Raising a lower bound with batches of operators: 5 electrons in 5 orbitals of the radical [CH2]NCC with its N–C3 bond stretched to 2.15 Å

The radical C₃H₈N (SMILES [CH2]NCC, with its heavy atoms numbered from the left), with its N–C3 bond stretched from 1.44 to 2.15 Å. Bond lengths in Å: C1–N 1.39; C3–H8 1.10. We keep 5 electrons in 5 localized ROHF/6-31G orbitals of the doublet, and freeze the other 28. Filled in the mean field: 1 = σ(C3–H8), 2 = σ(N–C3). Half filled: 3 = π*(C1–N). Empty: 4 = σ*(N–C3), 5 = σ*(C3–H8).

Let a_p and b_p remove an up and a down electron from orbital p, and E_pq = a_p†a_q + b_p†b_q. Then H = Σ h_pq E_pq + ½ Σ (pq|rs) (E_pq E_rs − δ_qr E_ps) is defined by these rounded integrals, with h_pq = h_qp and (pq|rs) = (qp|rs) = (rs|pq). Any others are set to zero. That can drop small repulsion integrals, apart from their mean field, which we add to h. With that and the rounding, this H is only a model of the active space. Energies are in millihartree.
h11 = −2172, h22 = −1879, h33 = −1208, h44 = −1631, h55 = −1291, h12 = −62, h13 = −13, h14 = 52, h15 = −121, h23 = −61, h24 = 54, h25 = −24, h34 = 97, h35 = −21, h45 = 64
(11|11) = 689, (11|22) = 312, (11|33) = 176, (11|44) = 399, (11|55) = 634, (22|22) = 518, (22|33) = 302, (22|44) = 483, (22|55) = 307, (33|33) = 488, (33|44) = 268, (33|55) = 174, (44|44) = 529, (44|55) = 396, (55|55) = 632
(12|12) = 13, (13|13) = 2, (14|14) = 26, (15|15) = 159, (23|23) = 19, (24|24) = 155, (25|25) = 10, (34|34) = 18, (35|35) = 2, (45|45) = 22
(11|12) = −7, (11|13) = −6, (11|15) = 5, (11|23) = 37, (11|24) = −105, (11|25) = 26, (11|34) = −44, (11|35) = 16, (22|12) = 21, (22|13) = 8, (22|14) = −23, (22|15) = 54, (22|23) = 32, (22|24) = 77, (22|25) = −8, (22|34) = −12, (22|35) = −2, (22|45) = −16, (33|12) = 7, (33|13) = 6, (33|14) = −9, (33|15) = 14, (33|23) = −41, (33|24) = 57, (33|25) = −5, (33|34) = 40, (33|35) = −11, (33|45) = −10, (44|12) = 16, (44|13) = 6, (44|14) = −17, (44|15) = 94, (44|23) = 40, (44|24) = −3, (44|25) = −6, (44|34) = −34, (44|45) = −4, (55|12) = −9, (55|13) = −7, (55|14) = 3, (55|15) = −13, (55|23) = 36, (55|24) = −103, (55|25) = 22, (55|34) = −43, (55|35) = 15, (55|45) = 5
(12|13) = 5, (12|14) = −17, (12|15) = 15, (12|23) = 3, (12|24) = −2, (12|25) = 6, (12|34) = −2, (12|35) = 2, (12|45) = −12, (13|14) = −6, (13|15) = 7, (13|25) = 2, (13|45) = −4, (14|15) = −7, (14|23) = −3, (14|25) = −10, (14|34) = 2, (14|35) = −3, (14|45) = 20, (15|23) = 10, (15|24) = −38, (15|25) = −11, (15|34) = −15, (15|35) = −5, (15|45) = 5, (23|24) = −9, (23|34) = −9, (23|35) = 2, (24|25) = −11, (24|34) = 30, (24|35) = −7, (24|45) = −11, (25|34) = −2, (25|35) = 4, (25|45) = −12, (34|35) = −3, (34|45) = −2, (35|45) = −4

E₀ is the lowest energy of this finite-basis H for 5 electrons with total spin 1/2. ⟨H⟩ is linear in the moments γ_pq = ⟨E_pq⟩ and Γ(pq|rs) = ⟨E_pq E_rs⟩ − δ_qr γ_ps, the spin-free one- and two-electron reduced density matrices (RDMs). As H is real, we can take the state to be real, with γ_pq = γ_qp and Γ(pq|rs) = Γ(rs|pq) = Γ(qp|sr). Minimizing ⟨H⟩ over all values of the moments that meet a chosen set of necessary conditions is a semidefinite program, and gives a lower bound (the variational 2-RDM method, or bootstrap).

Our operators are the excitations E_pq, the triplet excitations M_pq = √6 b_p†a_q, the singlet pairs S_pq = b_q a_p + b_p a_q, the triplet pairs T_pq = √6 a_q a_p, the hole pairs S† and T†, and c_p = √2 a_p and c†. The square roots only clear fractions. Averaging a state over all directions of its spin leaves γ and Γ unchanged, so we always do so, for trial states too. Then γ and Γ determine the averages of our operators' products.

The N-representability conditions that we impose are:
- Sum rules, two for the number of electrons and one for the total spin: Σ γ_pp = 5, Σ_r Γ(pq|rr) = 4γ_pq and Σ Γ(pq|qp) = −4.
- Box bounds: 0 ≤ γ_pp ≤ 2, 0 ≤ Γ(pp|qq) ≤ 4, and any other γ is within ±1 and Γ within ±2.
- ⟨A†A⟩ ≥ 0 for each single operator A above.
- The square O†O has ⟨O†O⟩ ≥ 0 for every real combination O of the operators in a chosen basis, so that their moment matrix ⟨A†B⟩ is positive semidefinite. It has a block for each type of operator, and the constant 1 counts as type E. Complete blocks give the P (S, T), Q (S†, T†) and G (E, M) conditions.

This H is small enough to diagonalize, so we do that first. To make a trial state, we take the main kets of the exact lowest state, and optimize and round their amplitudes. This trial state, which we don't normalize, gives an upper bound. In its kets, pq creates the singlet pair a_p†b_q† + a_q†b_p†, pp creates a_p†b_p†, and a lone p creates a_p†.
ψ = 200|11 22 3⟩ − 42|11 44 3⟩ − 19|22 55 3⟩ + 12|11 44 2⟩ + 7|11 23 4⟩ − 5|11 22 4⟩ + 5|15 24 3⟩ + 4|44 55 3⟩ − 3|11 24 3⟩ − 3|11 33 2⟩ − 3|11 33 4⟩ + 3|11 45 3⟩ + 3|14 25 3⟩ − 3|22 44 3⟩ − 2|12 55 3⟩ + 2|15 22 4⟩ + 2|15 44 3⟩ − |11 45 2⟩ + |15 33 2⟩ + |22 45 3⟩ − |23 55 4⟩ − |44 55 2⟩
Its energy is U ≈ −5999.306, and its correlation energy, counted from its first ket, is 53. The orbitals hold 1.98, 1.91, 1.00, 0.10 and 0.02 electrons, each rounded separately. By the gap we mean U minus the lower bound, and by a gain or loss a rise or fall of the lower bound. We also solve with complete blocks beforehand, and use that bound and E₀ to judge our progress and decide when to stop.

We start from the 68 operators that come nearest to annihilating ψ, and add 4 by a quick search that, after each solve, takes the candidate with the highest estimated gain per operator. That gives this basis:
Block E: all but the constant, E11, E22, E31, E32, E33, E43, E52 and E53
Block M: all but M31, M32, M33, M41, M42, M43, M51 and M53
Block S: all but S11, S12, S13, S22 and S23
Block S†: all but S34†, S35†, S44†, S45† and S55†
Block T: all but T12, T13 and T23
Block T†: all but T34†, T35† and T45†
Block c: c4, c5
Block c†: c1†, c2†
The bound is then −6196.7.

For a large molecule, one solve for each operator is too slow, so here we add batches of up to 4. A candidate is an operator or small group that would give its block a negative eigenvalue at the minimizer, and its square is that of the lowest eigenvector. In each round we shortlist up to 80 candidates, by cheap estimates that use ψ. Choices are made before rounding, and ties or very near ties are broken arbitrarily. Gains, losses and computed bounds follow from the rounded gaps, so a very small gain or loss shows as zero. Moments, matrix entries, weights and other diagnostics are each rounded from unrounded values, so they can disagree in the last digits, or show as zero when small. Numbers are computed in floating point unless they are called proved. Proved bounds are rounded outwards, and the windows between them come from the printed numbers, as do percentages. By the minimizer we mean the optimal moments, taken near their analytic centre if they aren't unique.

If a square averages to −v at the minimizer, forcing it up to zero should raise the bound by about kv²/2, where k is its stiffness. A new operator often gains more than that, since it allows other squares too. One extra solve gives the stiffness of every square: 1/k = gᵀ(∇²Φ)⁻¹g, where g is the gradient of that average with respect to the independent moments, and Φ = −μ Σ log det is the interior-point solver's barrier, summed over the blocks and scalar inequalities, at the central path's point with μ = gap/200.

Candidates can overlap, if they push the minimizer the same way. With C_ij = g_iᵀ(∇²Φ)⁻¹g_j, the overlap of two is C_ij/√(C_ii C_jj), and a batch's joint estimate is the maximum of w·v − wᵀCw/2 over weights w ≥ 0. We fill batches in several ways: by violation per operator, by estimate per operator, by whatever adds most to the joint estimate per operator, and by estimate within each of the two most promising blocks, if that gives a full batch that is new. To offset the factors √6, we divide the violations in blocks M, T and T† by 3 before comparing them. We then solve again for each batch and keep the best. The gains of single candidates and pairs are shown only for comparison, and the pairs are mostly those with the lowest and highest overlaps.

The dual solution is a certificate: it writes ⟨H⟩ as the bound plus nonnegative terms, such as weighted squares. A term's slack is its value in ψ, so the slacks add up to the gap and show where the bound, or ψ, falls short. In a tight certificate, an operator's square can therefore have a large weight only if the operator nearly annihilates ψ. A certificate's split into squares isn't unique, so squares that we quote in different places can come from different splits.

Round 1. The gap is 197.4.
Slack in each block or other part of the certificate, leaving out any that rounds to zero: box bounds 44, E 117, M 18, S 3, S† 8, T 1, T† 6.
Terms with most slack, taking at most one from each block: the square of E15 + 0.56 E51 − 0.55 E24 − 0.37 E42 + … with weight 126 has 64; 18(2 − Γ(23|34)) has 34.
The off-diagonal moments that lower the minimizer's energy most, relative to ψ, are γ23 = 1 (0.00 in ψ; coefficient −122 in ⟨H⟩, counting every term with this moment), Γ(15|15) = −0.79 (−0.19 in ψ; coefficient 159 in ⟨H⟩), Γ(23|33) = 1.05 (0.01 in ψ; coefficient −82 in ⟨H⟩) and Γ(11|24) = 0.30 (−0.09 in ψ; coefficient −210 in ⟨H⟩).
The candidates in any of the batches:
add | lowest eigenvector of the enlarged matrix | eigenvalue −v | eigenvector's square in ψ | k | kv²/2 | gain
E32 | 0.7 E32 − 0.5 E34 + 0.5 E35 − 0.1 E14 + … | −2.1 | 0.42 | 23 | 51 | 30.2
E33 | 0.6 E33 − 0.5 E23 + 0.4 E24 + 0.3 E42 + … | −1.0 | 0.43 | 15 | 7.5 | 20.4
E43 | 0.7 E43 − 0.6 E23 − 0.4 E25 − 0.2 E42 + … | −1.7 | 0.45 | 12 | 17 | 26.3
E53 | 0.7 E23 + 0.6 E53 − 0.1 E14 − 0.1 E41 + … | −1.3 | 0.45 | 18 | 15 | 7.3
M33 | 0.7 M33 − 0.5 M25 + 0.4 M24 + 0.3 M23 + … | −5.2 | 1.7 | 2.1 | 28 | 37.2
S11 | 0.8 S55 + 0.5 S11 − 0.2 S34 + 0.2 S44 + … | −1.0 | 0.66 | 74 | 37 | 38.8
S23 | 0.7 S23 − 0.5 S33 + 0.4 S35 − 0.3 S34 + … | −3.0 | 0.39 | 3.6 | 16 | 29.6
S34† | 0.6 S34† − 0.6 S23† + 0.3 S24† − 0.3 S11† + … | −1.2 | 0.33 | 17 | 12 | 20.4
S35† | 0.7 S23† + 0.6 S35† + 0.3 S25† − 0.2 S22† + … | −1.7 | 0.41 | 12 | 17 | 9.9
S44† | 0.7 S22† + 0.5 S44† + 0.4 S23† + 0.3 S11† + … | −0.91 | 0.39 | 42 | 17 | 24.8
S55† | 0.9 S11† + 0.5 S55† + 0.2 S23† − 0.09 S13† + … | −0.83 | 0.55 | 120 | 41 | 47.0
T23 | 0.6 T23 − 0.6 T34 + 0.5 T35 + 0.2 T45 + … | −2.5 | 1.1 | 16 | 50 | 38.9
Some pairs of them:
one | other | overlap | gain from both
E33 | S23 | 0.77 | 66.0
M33 | S23 | 0.80 | 46.5
S34† | S55† | −0.13 | 72.8
S55† | T23 | 0.05 | 81.4
The batches:
filled by | candidates | sum of estimates | joint estimate | gain
most violated | S23; E32; M33; E43 | 112 | 67 | 54.6
highest estimates | E32; T23; S55†; S11 | 179 | 134 | 105.7
best joint estimate | E32; T23; S55†; S44† | 159 | 140 | 115.1
block S† only | S55†; S44†; S35†; S34† | 87 | 86 | 110.6
block E only | E32; E43; E53; E33 | 90.5 | 72 | 82.6
We keep E32, S44†, S55† and T23. The new certificate has E32 in the square of E24 + 0.81 E34 − 0.66 E15 − 0.26 E32 + …, with weight 33, and its cross terms with E32 supply −14 of the coefficient −18 of Γ(23|34) in ⟨H⟩.

Round 2. The gap is 82.3.
Slack by part: box bounds 2, E 34, M 12, S 4, S† 23, T 2, T† 5.
Terms with most slack: the square of E24 − 0.86 E15 + 0.68 E34 − 0.45 E51 + … with weight 52 has 18; the square of S11† + 0.31 S55† + 0.16 S22† − 0.16 S12† + … with weight 89 has 16; the square of M13 + 0.79 M22 − 0.78 M34 − 0.61 M24 + … with weight 6.6 has 5.
The candidates in any of the batches:
add | eigenvector | −v | in ψ | k | kv²/2 | gain
E11 | 0.7 E23 − 0.5 E11 + 0.5 E32 + 0.1 E44 + … | −1.2 | 1.2 | 1.2 | 0.9 | 2.8
E22 | 0.8 E23 − 0.5 E22 + 0.3 E32 − 0.2 E24 + … | −1.0 | 0.90 | 2.1 | 1.1 | 6.2
E33 | 0.7 E33 − 0.5 E32 − 0.4 E23 + 0.2 E24 + … | −1.6 | 0.68 | 1.7 | 2.2 | 22.0
M32 | 0.8 M22 + 0.6 M32 − 0.3 M15 + 0.07 M12 + … | −2.2 | 0.89 | 0.86 | 2.1 | 2.7
S11 | 0.9 S55 + 0.3 S11 + 0.3 S35 − 0.2 S34 + … | −0.32 | 0.17 | 130 | 6.7 | 13.5
S13 | 0.8 S45 − 0.5 S13 + 0.3 S33 − 0.2 S25 + … | −0.28 | 0.21 | 8.7 | 0.3 | 2.1
S22 | 0.8 S44 − 0.4 S24 − 0.3 S45 + 0.2 S22 + … | −0.062 | 0.025 | 140 | 0.3 | 0.8
S23 | 0.7 S33 − 0.6 S23 + 0.1 S45 − 0.1 S44 + … | −1.7 | 0.35 | 1.7 | 2.5 | 2.9
S45† | 0.5 S13† + 0.5 S23† − 0.4 S45† + 0.4 S12† + … | −0.26 | 0.26 | 45 | 1.5 | 4.9
Some pairs of them:
one | other | overlap | gain from both
E11 | E22 | 1.00 | 34.4
E11 | E33 | 0.99 | 42.7
E33 | S13 | 0.02 | 24.4
S11 | S45† | −0.32 | 20.0
The batches:
filled by | candidates | sum of estimates | joint estimate | gain
most violated | S23; E33; E11; E22 | 6.7 | 2.6 | 56.9
highest estimates | S11; S23; E33; M32 | 13.5 | 9.2 | 36.8
best joint estimate | S11; S45†; M32; S13 | 10.6 | 14 | 24.0
block S only | S11; S23; S13; S22 | 9.8 | 11 | 22.5
We keep E11, E22, E33 and S23. The sum E11 + E55 counts the electrons in σ(C3–H8) and σ*(C3–H8) together, and that number fluctuates much less than its parts: its variance is 0.0015 in ψ, against 0.039 for E11 alone. The new certificate has E11 in the square of E55 − 0.84 E24 + 0.72 E11 − 0.5 E33 + …, with weight 108.

Round 3. The gap is 25.42.
Terms with most slack: the square of E33 + 0.99 E34 − 0.91 E15 − 0.8 E55 + … with weight 46 has 9; the square of M13 + 0.53 M35 + 0.48 M25 − 0.33 M14 + … with weight 15 has 2.1; the square of S33 + 0.9 S44 − 0.84 S24 + 0.37 S23 + … with weight 10 has 1.9.
The candidates in any of the batches:
add | eigenvector | −v | in ψ | k | kv²/2 | gain
E31 | 0.9 E25 + 0.4 E31 − 0.2 E14 − 0.06 E41 + … | −0.26 | 0.18 | 32 | 1.1 | 2.13
E43 | 0.8 E15 − 0.4 E43 + 0.4 E23 − 0.2 E24 + … | −0.19 | 0.11 | 190 | 3.4 | 8.47
M41 | 0.8 M35 + 0.4 M13 + 0.3 M25 + 0.2 M41 + … | −0.18 | 0.19 | 140 | 2.3 | 3.24
S11 | 0.9 S55 − 0.2 S34 + 0.2 S44 + 0.1 S11 + … | −0.058 | 0.022 | 800 | 1.3 | 1.81
S12 | 0.9 S35 − 0.4 S45 + 0.3 S12 − 0.1 S44 + … | −0.17 | 0.14 | 95 | 1.4 | 2.23
S13 | 0.9 S45 − 0.4 S13 + 0.1 S33 + 0.1 S14 + … | −0.19 | 0.15 | 31 | 0.56 | 2.94
S22 | 0.9 S44 + 0.3 S23 − 0.2 S45 + 0.2 S22 + … | −0.14 | 0.032 | 400 | 3.9 | 3.70
S35† | 0.9 S12† + 0.4 S35† + 0.1 S11† − 0.09 S33† + … | −0.24 | 0.17 | 41 | 1.2 | 1.41
S45† | 0.8 S13† + 0.4 S12† + 0.3 S22† − 0.3 S45† + … | −0.16 | 0.12 | 180 | 2.3 | 4.67
Some pairs of them:
one | other | overlap | gain from both
E31 | S35† | 0.93 | 2.27
E31 | S45† | −0.08 | 6.62
S11 | S45† | −0.17 | 6.83
S12 | S35† | 0.95 | 2.40
The batches:
filled by | candidates | sum of estimates | joint estimate | gain
most violated | E31; S35†; E43; S13 | 6.26 | 5.5 | 11.35
highest estimates | S22; E43; M41; S45† | 11.9 | 7.5 | 12.52
best joint estimate | S22; E43; S11; E31 | 9.7 | 10 | 14.79
block S only | S22; S11; S12; S13 | 7.16 | 7.0 | 12.50
We keep E31, E43, S11 and S22.

Round 4. The gap is 10.63.
Slack by part: E 6.7, M 1.5, S 1.1, S† 0.6, T 0.2, T† 0.5.
Terms with most slack: the square of E25 + 0.43 E12 − 0.41 E14 + 0.37 E35 + … with weight 69 has 2.7; the square of M11 + 0.99 M55 − 0.64 M12 − 0.5 M44 + … with weight 21 has 0.8; the square of S45 − 0.58 S44 − 0.48 S55 + 0.42 S15 + … with weight 22 has 0.7.
Off the diagonal, the energy is lowered most by γ34 = −0.07 (−0.03 in ψ; coefficient 194 in ⟨H⟩), Γ(11|23) = −0.09 (0.00 in ψ; coefficient 74 in ⟨H⟩), Γ(15|15) = −0.213 (−0.188 in ψ; coefficient 159 in ⟨H⟩) and Γ(22|23) = −0.04 (0.01 in ψ; coefficient 64 in ⟨H⟩).
The candidates in any of the batches:
add | eigenvector | −v | in ψ | k | kv²/2 | gain
E53 | 0.5 E23 − 0.4 E14 − 0.4 E24 + 0.1 E53 + … | −0.019 | 0.038 | 840 | 0.15 | 0.50
M41 | 0.7 M25 + 0.5 M35 + 0.2 M12 + 0.06 M41 + … | −0.013 | 0.029 | 710 | 0.06 | 0.08
M42 | 0.7 M24 − 0.6 M15 − 0.2 M42 − 0.2 M25 + … | −0.085 | 0.050 | 250 | 0.90 | 1.06
M42, M51 | 0.7 M15 − 0.7 M24 + 0.2 M42 − 0.1 M51 + … | −0.16 | 0.033 | 140 | 1.8 | 2.50
M51 | 0.8 M15 − 0.4 M44 − 0.2 M24 − 0.1 M51 + … | −0.035 | 0.022 | 920 | 0.56 | 0.87
M53 | 0.7 M55 − 0.4 M44 + 0.4 M15 + 0.07 M53 + … | −0.011 | 0.027 | 1100 | 0.07 | 0.16
S12 | 0.9 S45 + 0.3 S55 + 0.2 S44 − 0.1 S12 + … | −0.031 | 0.023 | 2000 | 1.0 | 1.26
S34† | 0.8 S11† + 0.5 S23† − 0.3 S34† − 0.2 S22† + … | −0.042 | 0.056 | 190 | 0.17 | 0.35
S45† | 0.7 S12† + 0.5 S13† + 0.4 S22† − 0.2 S45† + … | −0.037 | 0.025 | 960 | 0.66 | 0.87
Some pairs of them:
one | other | overlap | gain from both
M41 | S45† | 0.47 | 0.88
M42 | S12 | 0.56 | 1.62
M42, M51 | S12 | 0.62 | 2.66
S34† | S45† | −0.16 | 1.46
The batches:
filled by | candidates | sum of estimates | joint estimate | gain
most violated | S34†; S45†; S12; M42 | 2.73 | 1.7 | 2.63
highest estimates | S12; M42; S45†; M51 | 3.12 | 1.7 | 3.07
best joint estimate | S12; M42, M51; E53 | 2.95 | 2.2 | 3.59
block M only | M42; M51; M53; M41 | 1.59 | 1.1 | 2.98
We keep E53, M42, M51 and S12.

Round 5. The gap is 7.04.
Slack by part: E 4.5, M 1.0, S 0.8, S† 0.4, T 0.1, T† 0.2.
The candidates in any of the batches:
add | eigenvector | −v | in ψ | k | kv²/2 | gain
M31 | 0.5 M24 − 0.5 M15 + 0.3 M11 + 0.04 M31 + … | −0.0028 | 0.017 | 7200 | 0.03 | 0.06
M32 | 0.6 M15 + 0.5 M24 − 0.3 M25 − 0.06 M32 + … | −0.0079 | 0.026 | 2200 | 0.07 | 0.18
M33 | 0.9 M24 − 0.2 M25 − 0.2 M42 + 0.1 M33 + … | −0.034 | 0.034 | 1400 | 0.81 | 0.79
M43 | 0.7 M15 + 0.5 M44 − 0.4 M24 + 0.1 M43 + … | −0.020 | 0.019 | 890 | 0.18 | 0.31
S13 | 0.9 S45 + 0.2 S55 + 0.1 S35 − 0.1 S13 + … | −0.0093 | 0.012 | 2200 | 0.10 | 0.17
S34† | 0.8 S11† + 0.5 S23† − 0.3 S34† + 0.1 S33† + … | −0.041 | 0.056 | 160 | 0.13 | 0.29
S45† | 0.8 S22† + 0.4 S13† + 0.3 S11† − 0.09 S45† + … | −0.012 | 0.010 | 3000 | 0.22 | 0.32
Some pairs of them:
one | other | overlap | gain from both
M32 | M33 | 0.32 | 0.85
M32 | M43 | 0.10 | 0.46
M43 | S13 | 0.59 | 0.35
M43 | S34† | −0.25 | 0.79
The batches:
filled by | candidates | sum of estimates | joint estimate | gain
most violated | S34†; S45†; M33; S13 | 1.26 | 1.2 | 1.59
highest estimates | M33; S45†; M43; S34† | 1.34 | 1.3 | 2.16
best joint estimate | M33; S45†; M43; S34† | 1.34 | 1.3 | 2.16
block M only | M33; M43; M32; M31 | 1.09 | 1.0 | 1.68
We keep M33, M43, S34† and S45†.

With 20 operators added, the bound is −6004.19 and the gap is 4.88. We stop here, because little is left to gain in this way.

To judge what completing one block would gain, we can add up kv²/2 over the negative eigenvectors that it would have at the last minimizer:
block | lowest eigenvalue | Σ kv²/2 | gain
E | −0.0017 | 0.02 | 0.13
M | −0.011 | 0.14 | 0.34
S | −0.0036 | 0.02 | 0.05
S† | −0.0058 | 0.03 | 0.09
T | −0.00022 | <0.01 | 0.00
T† | −0.000051 | <0.01 | 0.00
Completing every block, which gives all of P, Q and G, would leave a gap of 4.33. Adding the T1 and T2 conditions as well, ⟨O†O + OO†⟩ ≥ 0 for every cubic O, would leave 0.717.

The sum-of-squares certificate for the conditions that we chose, rounded to rational numbers and verified in exact arithmetic, proves E₀ ≥ −6004.19. These are some of its main squares:
weight | operator | slack
417 | E15 − 0.11 E33 + 0.1 E51 − 0.1 E24 + … | 0.41
107 | E55 + 0.97 E11 − 0.77 E33 − 0.61 E22 + … | 0.93
72 | M15 + 0.62 M11 + 0.51 M55 − 0.18 M25 + … | 0.25
51 | M24 − 0.22 M42 − 0.19 M25 − 0.15 M44 + … | 0.40
50 | E24 − 0.46 E12 + 0.35 E33 − 0.22 E44 + … | 0.40
30 | S44 + 0.31 S15 − 0.31 S24 + 0.28 S55 + … | 0.08
To see why E15 and E51 go together, note that E15|22 55 3⟩ = E51|11 22 3⟩. These kets have amplitudes −19 and 200 in ψ, so they cancel in E15 + 0.095 E51. Its square averages to 0.0034 in ψ, against 0.021 for E15 alone.
The sum E11 + E55 counts the electrons in σ(C3–H8) and σ*(C3–H8) together, and that number fluctuates much less than its parts: its variance is 0.0015 in ψ, against 0.039 for E55 alone.
Since M15 puts an electron into the nearly full σ(C3–H8), it nearly annihilates ψ, and its square averages to only 0.055 there.

With the trial state, we have proved −6004.19 ≤ E₀ ≤ −5999.30, a window of 4.89, or 9.2% of ψ's correlation energy. Our earlier diagonalization gave E₀ ≈ −5999.92, so the lower bound is off by 4.27 and the upper by 0.62.